TM gap above band 1 of a square photonic crystal of square rods, with plane group p4mm

Light in the plane of an infinite crystal obeys −∇²E = (2πν)² εE, for the field perpendicular to the plane, where ν is 1 over the vacuum wavelength. The cell is spanned by perpendicular vectors of length 1. With centres in fractional coordinates, ε = 6 in a square of side 0.42 (parallel to the axes) centred at (1/2, 1/2); and ε = 1 elsewhere. Bound max ν₁(k) and min ν₂(k) over the Brillouin zone.

Bounds, including that on |k|, are rounded outwards (lower ones down, upper ones up). So are the percentages that bound gap/midgap, which come from the printed bounds on ν.

Wave vectors are listed in the reciprocal basis, so exp(2πi G·r) is periodic for integers G = (h, j), and |G|² = h² + j². The squares fill f = 0.42² ≈ 0.1764 of the cell. So ε has mean 1.882 and Fourier coefficients 5 × f F S, where F is the product of sin x/x at x = π × side × each Cartesian component of G, and S is the mean of exp(−2πi G·r) over the centres. These are the first few, with each entry calculated from unrounded values:

G | G² | F | S | coefficient
(1, 0) | 1 | 0.734 | −1 | −0.647
(1, 1) | 2 | 0.539 | 1 | 0.475
(2, 0) | 4 | 0.183 | 1 | 0.161
(2, 1) | 5 | 0.134 | −1 | −0.118
(2, 2) | 8 | 0.033 | 1 | 0.029
(3, 0) | 9 | −0.184 | −1 | 0.162
(3, 1) | 10 | −0.135 | 1 | −0.119

Write [g] for a function's matrix in the kept plane waves. Ritz's method, with [ε], gives upper bounds. By Cauchy–Schwarz, multiplication by a positive g is at least the operator that is [1/g]⁻¹ on those waves and 0 on the rest. Apply that to g = c − ε, with a constant c > 6. The omitted waves then decouple and see ε = c. So replacing [ε] by c − [1/g]⁻¹ gives lower bounds, so long as each omitted wave has |k + G|² ≥ cν².

For example, at k = (1/2, 0) keep the two waves with |k + G|² = 0.25, the next having 1.25. The better standing wave puts 0.1764 + 0.1295 of its square in the squares, so its Ritz value is ν² ≈ 0.25/(0.3059×6 + 0.6941×1), and ν₁ ≤ 0.315. For ν = 0.287, c ≈ 15.18, and the replacement's larger eigenvalue is c − 1/(0.3059×0.10893 + 0.6941×0.070522) ≈ 3.025, at most |k|²/ν² ≈ 3.035. So ν₁ ≥ 0.287 there.

Symmetry and time reversal leave 1/8 of the zone, a triangle with corners Γ = (0, 0), X = (1/2, 0) and M = (1/2, 1/2). There |k| ≤ 0.7072, so c = (least omitted |G| − 0.7072)²/0.68², rounded down, serves up to ν = 0.68. Where a coarse search puts the edges:

waves | next G² | c | ν₁ at M | ν₂ at X | time
13 | 5 | 5.05 | ≤ 0.361, no lower bound | ≤ 0.441, no lower bound | 4 ms
45 | 16 | 23.4 | [0.3545, 0.3574] | [0.4333, 0.4368] | 10 ms
137 | 45 | 77.8 | [0.35677, 0.35718] | [0.43600, 0.43651] | 42 ms
349 | 113 | 212 | [0.357061, 0.357151] | [0.43635, 0.43647] | 0.3 s

With 349 waves, the symmetry points and corners have:

k | vacuum ν² | ν₁ | ν₂
Γ | 0, 1 (×4) | [0.000, 0.001] | [0.636, 0.637]
X | 1/4 (×2) | [0.297, 0.298] | [0.436, 0.437]
M | 1/2 (×4) | [0.357, 0.358] | [0.552, 0.553]

The quadratic form is convex in k. So on a triangle, the top Ritz value in the centre's lowest state is greatest at a corner, and bounds ν₁ from above. Five triangles give ν₁ ≤ 0.3667:

corners | its ν there
Γ, X, (1/4, 1/4) | 0.0486, 0.3482, 0.2484
(1/4, 1/4), X, (1/2, 1/4) | 0.2683, 0.3131, 0.3433
(1/4, 1/4), (1/2, 1/4), (3/8, 3/8) | 0.2633, 0.3449, 0.3346
(3/8, 3/8), (1/2, 1/4), (1/2, 3/8) | 0.3390, 0.3294, 0.3508
(3/8, 3/8), (1/2, 3/8), M | 0.3420, 0.3498, 0.3667

For ν₂, take the lower-bound form, replace it by its tangent in k at the centre, and add a large penalty, of rank one, on its own lowest state there. The least eigenvalue is then at most ν₂², and concave in k, so it's least at a corner. Five triangles give ν₂ ≥ 0.3975:

corners | its ν there
Γ, (1/4, 0), (1/4, 1/4) | 0.6187, 0.5254, 0.5160
(1/4, 0), (3/8, 1/8), (1/4, 1/4) | 0.5228, 0.4742, 0.5260
(1/4, 0), X, (3/8, 1/8) | 0.5179, 0.4026, 0.4760
(1/4, 1/4), X, (1/2, 1/4) | 0.5079, 0.3975, 0.4608
(1/4, 1/4), (1/2, 1/4), M | 0.4910, 0.4657, 0.5167

Now bisect the worst cell repeatedly, each half keeping its parent's bound if that is better.

triangles | max ν₁ ≤ | min ν₂ ≥ | gap/midgap ≥ | time
1 + 1 | 0.4605 | 0.3671 | not proved | 81 ms
5 + 5 | 0.3667 | 0.3975 | 8.0% | 0.4 s
20 + 20 | 0.3572 | 0.4360 | 19.8% | 1.9 s
20 + 80 | 0.3572 | 0.4363 | 19.9% | 7.2 s

So 0.3572 < ν < 0.4363 has no TM mode. Conversely ν₁ ≥ 0.357061 at M and ν₂ ≤ 0.43647 at X, which encloses both edges and limits the ratio to 20.1%. Before rounding, the cutoff's uncertainty in those two levels makes up nearly all of the enclosures' combined width. Those two Ritz states hold 91% and 35% of their electric energy where ε = 6.

TE modes fill this gap: band 1 runs from 0 at Γ to above 0.561 at M.

With 145 waves and other sizes:

side | max ν₁ | min ν₂
0.36 | [0.382, 0.384] | [0.461, 0.463]
0.4 | [0.364, 0.366] | [0.445, 0.446]
0.44 | [0.349, 0.351] | [0.425, 0.427]
0.48 | [0.336, 0.338] | [0.405, 0.407]

Raising ε anywhere lowers every frequency, so 0.384 < ν < 0.405 stays free of TM modes even if each side errs independently by up to 0.06.